Ground-state bootstrap of a star of quartic oscillators

On the whole of ℝ⁴, with ħ = 1, H = ½(p_x² + p_y² + p_z² + p_w²) + V and
  V = 0.5(x² + y² + z² + w²) + 0.1(x⁴ + y⁴ + z⁴ + w⁴) + 0.25[(x − w)⁴ + (x − y)⁴ + (x − z)⁴].
Bound the ground energy E₀ on both sides.

Bounds, including derived ones, are rounded outwards (lower ones down, upper ones up). Widths and growth factors come from the printed numbers, and keep two significant digits.

Expanded, V = 0.85x⁴ − x³y − x³z − x³w + 1.5x²y² + 1.5x²z² + 1.5x²w² − xy³ − xz³ − xw³ + 0.35y⁴ + 0.35z⁴ + 0.35w⁴ + 0.5x² + 0.5y² + 0.5z² + 0.5w². The ground state is invariant under (x, y, z, w) → (−x, −y, −z, −w), (z, w) → (w, z) and (y, z) → (z, y). The partial derivatives of V are
  V_x = 3.4x³ − 3x²y − 3x²z − 3x²w + 3xy² + 3xz² + 3xw² − y³ − z³ − w³ + x
  V_y = −x³ + 3x²y − 3xy² + 1.4y³ + y
  V_z = −x³ + 3x²z − 3xz² + 1.4z³ + z
  V_w = −x³ + 3x²w − 3xw² + 1.4w³ + w
Stationarity, ⟨[H, O]⟩ = 0, gives
  O = xp_x: ⟨p_x²⟩ = 3.4⟨x⁴⟩ − 3⟨x³y⟩ − 3⟨x³z⟩ − 3⟨x³w⟩ + 3⟨x²y²⟩ + 3⟨x²z²⟩ + 3⟨x²w²⟩ − ⟨xy³⟩ − ⟨xz³⟩ − ⟨xw³⟩ + ⟨x²⟩
  O = yp_y: ⟨p_y²⟩ = −⟨x³y⟩ + 3⟨x²y²⟩ − 3⟨xy³⟩ + 1.4⟨y⁴⟩ + ⟨y²⟩
  O = xp_y − yp_x: −⟨x⁴⟩ − 0.4⟨x³y⟩ + 3⟨x²yz⟩ + 3⟨x²yw⟩ − 1.6⟨xy³⟩ − 3⟨xyz²⟩ − 3⟨xyw²⟩ + ⟨y⁴⟩ + ⟨yz³⟩ + ⟨yw³⟩ = 0
  O = xp_z − zp_x: −⟨x⁴⟩ − 0.4⟨x³z⟩ + 3⟨x²yz⟩ + 3⟨x²zw⟩ − 3⟨xy²z⟩ − 1.6⟨xz³⟩ − 3⟨xzw²⟩ + ⟨y³z⟩ + ⟨z⁴⟩ + ⟨zw³⟩ = 0
  O = xp_w − wp_x: −⟨x⁴⟩ − 0.4⟨x³w⟩ + 3⟨x²yw⟩ + 3⟨x²zw⟩ − 3⟨xy²w⟩ − 3⟨xz²w⟩ − 1.6⟨xw³⟩ + ⟨y³w⟩ + ⟨z³w⟩ + ⟨w⁴⟩ = 0
So E₀ = ⟨ε⟩, with ε = 2.55x⁴ − 3x³y − 3x³z − 3x³w + 4.5x²y² + 4.5x²z² + 4.5x²w² − 3xy³ − 3xz³ − 3xw³ + 1.05y⁴ + 1.05z⁴ + 1.05w⁴ + x² + y² + z² + w².

Every state has ⟨O†O⟩ ≥ 0, and the ground state also has ⟨O†[H, O]⟩ ≥ 0, as O cannot lower its energy. For O = ∂_x + W, with a polynomial W, these are ⟨P⟩ ≥ 0 and ⟨N⟩ ≥ 0, where
  P = xV_x + W² − W_x, N = ½V_xx − 2WV_x + 0.5|∇W|², and likewise in the other variables.

From below:
  O = ∂_x + 1.7x − 0.2y − 0.2z − 0.2w: P₁ = 3.4x⁴ − 3x³y − 3x³z − 3x³w + 3x²y² + 3x²z² + 3x²w² − xy³ − xz³ − xw³ + 3.89x² − 0.68xy − 0.68xz − 0.68xw + 0.04y² + 0.08yz + 0.08yw + 0.04z² + 0.08zw + 0.04w² − 1.7
  O = ∂_y − 0.2x + 1.3y: P₂ = −x³y + 3x²y² − 3xy³ + 1.4y⁴ + 0.04x² − 0.52xy + 2.69y² − 1.3
  O = ∂_z − 0.2x + 1.3z: P₃ = −x³z + 3x²z² − 3xz³ + 1.4z⁴ + 0.04x² − 0.52xz + 2.69z² − 1.3
  O = ∂_w − 0.2x + 1.3w: P₄ = −x³w + 3x²w² − 3xw³ + 1.4w⁴ + 0.04x² − 0.52xw + 2.69w² − 1.3
  ε − 0.5P₁ − 0.5P₂ − 0.5P₃ − 0.5P₄ = 0.85x⁴ − x³y − x³z − x³w + 1.5x²y² + 1.5x²z² + 1.5x²w² − xy³ − xz³ − xw³ + 0.35y⁴ + 0.35z⁴ + 0.35w⁴ − 1.005x² + 0.6xy + 0.6xz + 0.6xw − 0.365y² − 0.04yz − 0.04yw − 0.365z² − 0.04zw − 0.365w² + 2.8
This is 2.43 plus a sum of squares, whose exact Gram matrix has size 11.
Hence E₀ ≥ 2.43.

From above:
  O = ∂_x + 2.9x − 0.2y − 0.2z − 0.2w: N₅ = −19.72x⁴ + 18.76x³y + 18.76x³z + 18.76x³w − 18.6x²y² − 2.4x²yz − 2.4x²yw − 18.6x²z² − 2.4x²zw − 18.6x²w² + 7xy³ + 1.2xy²z + 1.2xy²w + 1.2xyz² + 1.2xyw² + 7xz³ + 1.2xz²w + 1.2xzw² + 7xw³ − 0.4y⁴ − 0.4y³z − 0.4y³w − 0.4yz³ − 0.4yw³ − 0.4z⁴ − 0.4z³w − 0.4zw³ − 0.4w⁴ − 0.7x² − 2.6xy − 2.6xz − 2.6xw + 1.5y² + 1.5z² + 1.5w² + 4.765
  O = ∂_y − 0.2x + 1.9y: N₆ = −0.4x⁴ + 5x³y − 12.6x²y² + 11.96xy³ − 5.32y⁴ + 1.5x² − 2.6xy − 1.7y² + 2.325
  O = ∂_z − 0.2x + 1.9z: N₇ = −0.4x⁴ + 5x³z − 12.6x²z² + 11.96xz³ − 5.32z⁴ + 1.5x² − 2.6xz − 1.7z² + 2.325
  O = ∂_w − 0.2x + 1.9w: N₈ = −0.4x⁴ + 5x³w − 12.6x²w² + 11.96xw³ − 5.32w⁴ + 1.5x² − 2.6xw − 1.7w² + 2.325
  −ε − 0.2N₅ − 0.3N₆ − 0.3N₇ − 0.3N₈ = 1.754x⁴ − 2.252x³y − 2.252x³z − 2.252x³w + 3x²y² + 0.48x²yz + 0.48x²yw + 3x²z² + 0.48x²zw + 3x²w² − 1.988xy³ − 0.24xy²z − 0.24xy²w − 0.24xyz² − 0.24xyw² − 1.988xz³ − 0.24xz²w − 0.24xzw² − 1.988xw³ + 0.626y⁴ + 0.08y³z + 0.08y³w + 0.08yz³ + 0.08yw³ + 0.626z⁴ + 0.08z³w + 0.08zw³ + 0.626w⁴ − 2.21x² + 1.3xy + 1.3xz + 1.3xw − 0.79y² − 0.79z² − 0.79w² − 3.0455
This is −3.95 plus a sum of squares, whose exact Gram matrix has size 11.
Hence E₀ ≤ 3.95.

Give weight 1 to x, y, z and w and weight 2 to each momentum. Both conditions, for all O up to a total weight, and stationarity, for products of two such O, form a semidefinite program in the moments. Its least and greatest ⟨H⟩ bound E₀, and its duals are checked exactly. The width between the bounds is relative to the zero-point energy, E₀ − min V ≈ 2.95.

constraints | free moments | lower | upper | width | seconds
⟨V⟩ with position moments only | 15 | 0 | none | — | 0.04
weight 2, without ⟨O†[H, O]⟩ ≥ 0 | 14 | 2.51 | none | — | 0.06
weight 2 (19 operators) | 14 | 2.51 | 3.66 | 0.39 | 0.09
weight 3 (55 operators) | 42 | 2.9436 | 2.980 | 0.012 | 0.6
weight 4 (140 operators) | 101 | 2.946126 | 2.94644 | 1.1×10⁻⁴ | 6

Trial states give E₀ ≤ 3.07 (Hartree product) and E₀ ≤ 2.946138 (15 oscillator states a variable). The bootstrap's upper bound passes the first at weight 3.

With constraints left out at weight 3, each bound's distance from the opposite end of the best interval, [2.946126, 2.946138], grows by the factor in brackets:

restriction | lower | upper
momenta appear in no product | 2.9382 (×3.1) | 3.52 (×17)
no O above weight 2 mixes variables | 2.78 (×65) | 3.22 (×8.1)
no O above weight 2 mixes three variables | 2.9434 (×1.1) | 2.980 (×1.0)
⟨O†O⟩ only to weight 2 | 2.51 (×170) | 3.66 (×21)
no O of weight 3 acts on x | 2.74 (×81) | 3.32 (×11)

The same constraints bound other means. The further columns are uncertified.

mean of | certified at weight 3 | a loose optimum at weight 2, without ⟨O†[H, O]⟩ ≥ 0 | Hartree product state
x² | [0.2517, 0.2579] | 0.3039 | 0.21
y² | [0.3230, 0.3298] | 0.38 | 0.30
xy | [0.0570, 0.0599] | 0.048 | 0 within 10⁻⁴
zw | [0.0194, 0.0231] | 0.012 | 0 within 10⁻⁴
x⁴ | [0.187, 0.200] | 0.3127 | 0.13
p_x² | [1.105, 1.126] | 0.87 | 1.20

The loose optimum has ⟨x⁴⟩/⟨x²⟩² = 3.39, while the true ratio is in [2.81, 3.16]. O = x + 0.99y + 0.98z + 0.98w − 0.01x³ − 0.01x²y has zero mean, ⟨O[H, O]⟩ ≤ 1.9394 and ⟨O²⟩ ≥ 1.6558, so E₁ − E₀ ≤ 1.172 (diagonalization gives 1.167). The harmonic approximation min V + ½Σω, with min V ≈ 0 and ω ≈ 1, 1, 1, 1, gives 2, which is provably too low.